Weighted clusters for the spin-1/2 J–Q model on the fluorite net, Q = 2

Spins 1/2 sit on the infinite fluorite net (eight- and four-coordinated sites). Its 3D cell has three sites (A, B1, B2), and B1(1,0,0) is B1 shifted by (1,0,0) cells. Each cell's eight bonds are equivalent, with J = 1: A–B1, A–B1(1,0,0), A–B1(0,1,0), A–B1(0,0,−1), A–B2, A–B2(0,1,0), A–B2(−1,1,0), A–B2(0,1,1).
H = Σ J Sᵢ·Sⱼ − Q Σ R counts each bond once, with Q = 2 and ħ = 1. Each cell has a term R on the rings A–B1–A(0,0,1)–B2(0,1,1), A–B1(0,1,0)–A(0,1,0)–B2(0,1,0), A–B1(0,1,0)–A(0,1,1)–B2(0,1,1), A–B1(1,0,0)–A(1,−1,0)–B2, A–B1(1,0,0)–A(1,0,0)–B2(0,1,0) and A–B1(1,0,0)–A(1,0,1)–B2(0,1,1). On a ring 1–2–3–4, R = Π₁₂Π₃₄ + Π₁₄Π₂₃, with the singlet projector Πᵢⱼ = 1/4 − Sᵢ·Sⱼ. Bound the ground-state energy per site, e.

Bounds are rounded outwards (lower ones down, upper ones up). Unless stated otherwise, gaps and percentages come from the printed numbers.

Let c be the mean of ⟨S·S⟩ over the bonds and r that of ⟨R⟩ over the rings. Then e = (8/3)c − 4r. One bond has S·S = −3/4, 1/4 at total spin 0, 1, with levels −0.75, 0.25. R lies between 0 and 3/2. Term by term, e ≥ −(8/3) × 0.75 − 2 × 3 = −8.0000.

Any state bounds e from above. These repeat a unit along the given cell vectors, perhaps with commuting or disjoint gates on top, so that interval arithmetic can evaluate them on the infinite lattice.
optimized unit | repeated by | e ≤
three unentangled spins | (1,0,0) (0,1,0) (0,0,1) | −2.6666
one 16-site and two 1-site clusters | (2,−1,0) (1,0,2) (1,−2,0) | −3.0444
one 16-site and one 8-site cluster joined by six 4-site gates | (2,0,0) (1,0,2) (1,−2,0) | −3.2267

For Anderson's cluster bound, spread one cell's total couplings, 8 for c and −12 for r, over the matching terms in a cluster, to make an operator W. Averaged over its symmetry copies, ⟨W⟩ = 3e in the ground state, so e ≥ λ/3 for its lowest eigenvalue λ. The weights can be tuned, and other terms added with weights that cancel over equivalent places, since neither changes that average. These are six of 35 clusters tried with tuned weights, each the best trade-off of bound and simplicity in its size range, except IV, picked as a weaker contrast:
I, a square with two of its 16 neighbours: A, B1, A(0,−1,0), B2, A(−1,0,0), A(0,0,1)
II, a square with two of its 16 neighbours and one further site: A, B1, A(0,−1,0), B2, A(−1,0,0), A(0,0,1), B2(−1,1,1)
III, A with seven of its eight neighbours and three further sites: A, B1, B1(1,0,0), B1(0,1,0), B1(0,0,−1), B2, B2(−1,1,0), B2(0,1,1), A(−1,0,0), A(0,−1,0), A(0,0,1)
IV, B1 with its four neighbours and six further sites: B1, A, A(−1,0,0), A(0,−1,0), A(0,0,1), B2, B2(−1,0,0), B2(0,0,1), B2(−1,1,0), B2(0,1,1), B2(−1,1,1)
V, A with six of its eight neighbours and six further sites: A, B1(1,0,0), B1(0,1,0), B1(0,0,−1), B2, B2(−1,1,0), B2(0,1,1), A(1,−1,0), A(−1,1,0), A(1,0,1), A(−1,0,−1), A(0,1,1), A(0,−1,−1)
VI, A with its eight neighbours and six further sites: A, B1, B2(0,1,0), B1(1,0,0), B1(0,1,0), B1(0,0,−1), B2, B2(−1,1,0), B2(0,1,1), A(1,−1,0), A(−1,1,0), A(1,0,1), A(−1,0,−1), A(0,1,1), A(0,−1,−1)

The table has certified lower bounds on e, with the number of free weights in brackets. The gap is from a row's best bound to the best trial state's energy, relative to 2.7267, that state's depth below the infinite-temperature energy −0.5.
cluster | sites | bonds | equal weights | tuned weights | added pair terms | added four-site terms | gap | seconds
I | 6 | 6 | −6.9044 | −4.8842 (2) | −4.7477 (4) | −4.6667 (8) | 53% | 0.2
II | 7 | 8 | −5.6135 | −4.6801 (1) | −4.5681 (2) | −4.5370 (4) | 48% | 0.1
III | 11 | 13 | −5.9975 | −3.9273 (4) | −3.7724 (9) | −3.6594 (70) | 16% | 10
IV | 11 | 16 | −4.5177 | −4.4872 (1) | none free | none free | 46% | 0.2
V | 13 | 18 | −4.5537 | −3.8369 (1) | −3.8368 (2) | −3.8287 (10) | 22% | 2
VI | 15 | 20 | −4.4777 | −3.5509 (2) | −3.5366 (7) | not run | 11% | 18
On VI, tuned weights close 74% of the gap from −4.4777 and added pair terms 1.1%.

Number the sites of VI from 1 to 15. Each row's terms share its weight evenly.
for | terms | equal weight | mean in a ground state of that W | tuned weight
c | 1–2, 1–3 | 0.8 | −0.106 | 9.4
c | 1–4, 1–5, 1–6, 1–7, 1–8, 1–9 | 2.4 | −0.280 | 12.1
c | 4–10, 4–12, 5–11, 5–14, 6–13, 6–15, 7–10, 7–15, 8–11, 8–13, 9–12, 9–14 | 4.8 | −0.427 | −13.5
r | 1–4–10–7, 1–4–12–9, 1–5–14–9, 11–5–1–8, 13–6–1–8, 15–6–1–7 | −12 | 0.885 | −12
Equal weights let c be −0.427 on 4–10 but −0.106 on the equivalent 1–2. Tuning gives these two terms the weights −1.1 and 4.7, and both means become −0.298 in a mixture of the tuned W's lowest states. For total Sᶻ = 1/2, 3/2, 5/2, 7/2, 9/2, W's lowest levels are −10.6558, −10.6465, −10.6465, −10.6360, −10.5806, and no other sector goes below the least of them. With these rounded weights, interval Cholesky factorization proves W ≥ −10.6558, so e ≥ −3.5520. The table's −3.5509 comes from a separate certificate, with the weights tuned to seven decimals.

That optimum still tells apart operators that the lattice makes equivalent. Added terms equalize the sets (a) and (b) in turn, each the best of up to four tried, using two of the five further free weights.
set | added terms | mean just before its turn | weight
(a) | S·S on 2–3 | 0.250 | 1.21
(a) | S·S on 4–8, 5–7, 6–9 | 0.231 | −1.21
(b) | S·S on 2–4, 2–5, 2–6, 3–7, 3–8, 3–9 | 0.240 | 3.46
(b) | S·S on 4–5, 4–6, 5–6, 7–8, 7–9, 8–9 | 0.236 | −3.46
The four earlier weights are now 9.51, 12.01, −13.52, −12. With this rounding, W ≥ −10.6160, so e ≥ −3.5387, a gain of 0.0133. With unrounded weights, the two steps bring 80% and 20% of the gain. The table's −3.5366 comes from a separate certificate, with all seven free weights tuned to seven decimals.

The best lower bound is the table's entry for VI with added pair terms, whose certificate isn't printed. So −3.5366 ≤ e ≤ −3.2267, which is 0.5601 to 0.8700 below the unentangled state's −2.6666. Diagonalizing 18 sites with periods (1,1,1) (1,−1,−1) (1,−2,1) gives an uncertified −3.4309.
uncertified mean | optimum of cluster VI | best trial state | difference × coefficient in e
c | −0.2998 | −0.2892 | 0.0283
r | 0.6843 | 0.6139 | 0.2816
The last column adds up to 0.3099, which is cluster VI's gap.

Retuning cluster V, without added terms, at other values of Q gives these bounds, beside its uncertified means:
Q | e ≥ | c | r
0.5 | −1.6102 | −0.33 | 0.73
1 | −2.3481 | −0.32 | 0.74
1.5 | −3.0913 | −0.32 | 0.74
2.5 | −4.5837 | −0.32 | 0.75
3 | −5.3312 | −0.32 | 0.75
4 | −6.8277 | −0.31 | 0.75
Used as a trial state at another Q, the original ground state has energy e + (−2r)(Q − 2), which can't be below that row's bound. Since e ≤ −3.2267, Q = 4 gives r ≤ (−6.8277 + 3.2267)/(−4) ≤ 0.901 and Q = 0.5 gives r ≥ (−1.6102 + 3.2267)/3 ≥ 0.538.